How many electrons can the nuclei of WF₆ hold?

Nuclei are fixed anywhere in the continuum: one of charge 74 and six of charge 9. H is the nonrelativistic Coulomb Hamiltonian of N electrons, and E the bottom of its spectrum. Bound the largest N for which E is an eigenvalue.

The upper bounds in step 2 and the final percentages are rounded up.

1. Lieb's argument. Let φ = Σ μₖ/dₖ, with dₖ the distance to nucleus k and weights μₖ that sum to 1. Let ψ be a normalizable ground state, and take the inner product of (H − E)ψ = 0 with φ(rᵢ)⁻¹ψ, the weight being cut off far away if need be. The Hamiltonian without particle i is at least E, and the kinetic term is positive, as φ is superharmonic. Summing over i, the weighted repulsion averages less than the weighted attraction. Electron i's share in nucleus k is gᵢₖ = μₖ/(dᵢₖφᵢ) ≤ 1, and Gₖ = Σᵢ gᵢₖ, so the attraction is Σ ZₖGₖ/μₖ. A pair's weight is 1/φᵢ + 1/φⱼ = Σₖ gᵢₖgⱼₖ(dᵢₖ + dⱼₖ)/μₖ, and dᵢₖ + dⱼₖ ≥ rᵢⱼ, so the repulsion is at least Σ (Gₖ² − Gₖ)/(2μₖ). With cₖ = 2Zₖ + 1, some positions of the electrons therefore have Σ (Gₖ − cₖ/2)²/μₖ < Σ cₖ²/(4μₖ). Here Σ Gₖ = N and Σ cₖ = 149 + 6·19 = 263, so Cauchy–Schwarz gives 2N < 263 + √(Σ cₖ²/μₖ).

2. The weights.
Equal, with μ = 1/7 for charge 74 and 1/7 for charge 9: Σ cₖ²/μₖ = 149²·7 + 6·19²·7 = 170569, so N < 338.
In proportion to Zₖ, with μ = 37/64 for charge 74 and 9/128 for charge 9: Σ cₖ²/μₖ = 149²·64/37 + 6·19²·128/9 = 7681984/111, so N < 263.04.
In proportion to cₖ, with μ = 149/263 for charge 74 and 19/263 for charge 9: Σ cₖ²/μₖ = 149²·263/149 + 6·19²·263/19 = 69169, so N < 263.

3. From below. By Newton's theorem, one more electron in a spherical shell of large radius R feels at least the net charge of the rest, while its kinetic energy falls as 1/R² (Zhislin). The last electron sees a net charge 129 − N, so every N ≤ 128 is bound.

Result: the largest N is between 128 and 262, an excess of at most 105% of the nuclear charge.

Second case. How many electrons can the nuclei of Mg₂SiO₄ hold? Nuclei are fixed anywhere in the continuum: two of charge 12, one of charge 14 and four of charge 8.

1. Lieb's argument. Here Σ Gₖ = N and Σ cₖ = 2·25 + 29 + 4·17 = 147, so Cauchy–Schwarz gives 2N < 147 + √(Σ cₖ²/μₖ).

2. The weights. Equal, with μ = 1/7 for charge 12, 1/7 for charge 14 and 1/7 for charge 8: Σ cₖ²/μₖ = 2·25²·7 + 29²·7 + 4·17²·7 = 22729, so N < 148.89.
In proportion to Zₖ, with μ = 6/35 for charge 12, 1/5 for charge 14 and 4/35 for charge 8: Σ cₖ²/μₖ = 2·25²·35/6 + 29²·5 + 4·17²·35/4 = 64835/3, so N < 147.01.
In proportion to cₖ, with μ = 25/147 for charge 12, 29/147 for charge 14 and 17/147 for charge 8: Σ cₖ²/μₖ = 2·25²·147/25 + 29²·147/29 + 4·17²·147/17 = 21609, so N < 147.

3. From below. The last electron sees a net charge 71 − N, so every N ≤ 70 is bound.

Result: the largest N is between 70 and 146, an excess of at most 109% of the nuclear charge.

Third case. How many electrons can the nuclei of K₂PtCl₄ hold? Nuclei are fixed anywhere in the continuum: two of charge 19, one of charge 78 and four of charge 17.

1. Lieb's argument. Here Σ Gₖ = N and Σ cₖ = 2·39 + 157 + 4·35 = 375, so Cauchy–Schwarz gives 2N < 375 + √(Σ cₖ²/μₖ).

2. The weights. Equal, with μ = 1/7 for charge 19, 1/7 for charge 78 and 1/7 for charge 17: Σ cₖ²/μₖ = 2·39²·7 + 157²·7 + 4·35²·7 = 228137, so N < 426.32.
In proportion to Zₖ, with μ = 19/184 for charge 19, 39/92 for charge 78 and 17/184 for charge 17: Σ cₖ²/μₖ = 2·39²·184/19 + 157²·92/39 + 4·35²·184/17 ≈ 140641.0, so N < 375.02.
In proportion to cₖ, with μ = 13/125 for charge 19, 157/375 for charge 78 and 7/75 for charge 17: Σ cₖ²/μₖ = 2·39²·125/13 + 157²·375/157 + 4·35²·75/7 = 140625, so N < 375.

3. From below. The last electron sees a net charge 185 − N, so every N ≤ 184 is bound.

Result: the largest N is between 184 and 374, an excess of at most 104% of the nuclear charge.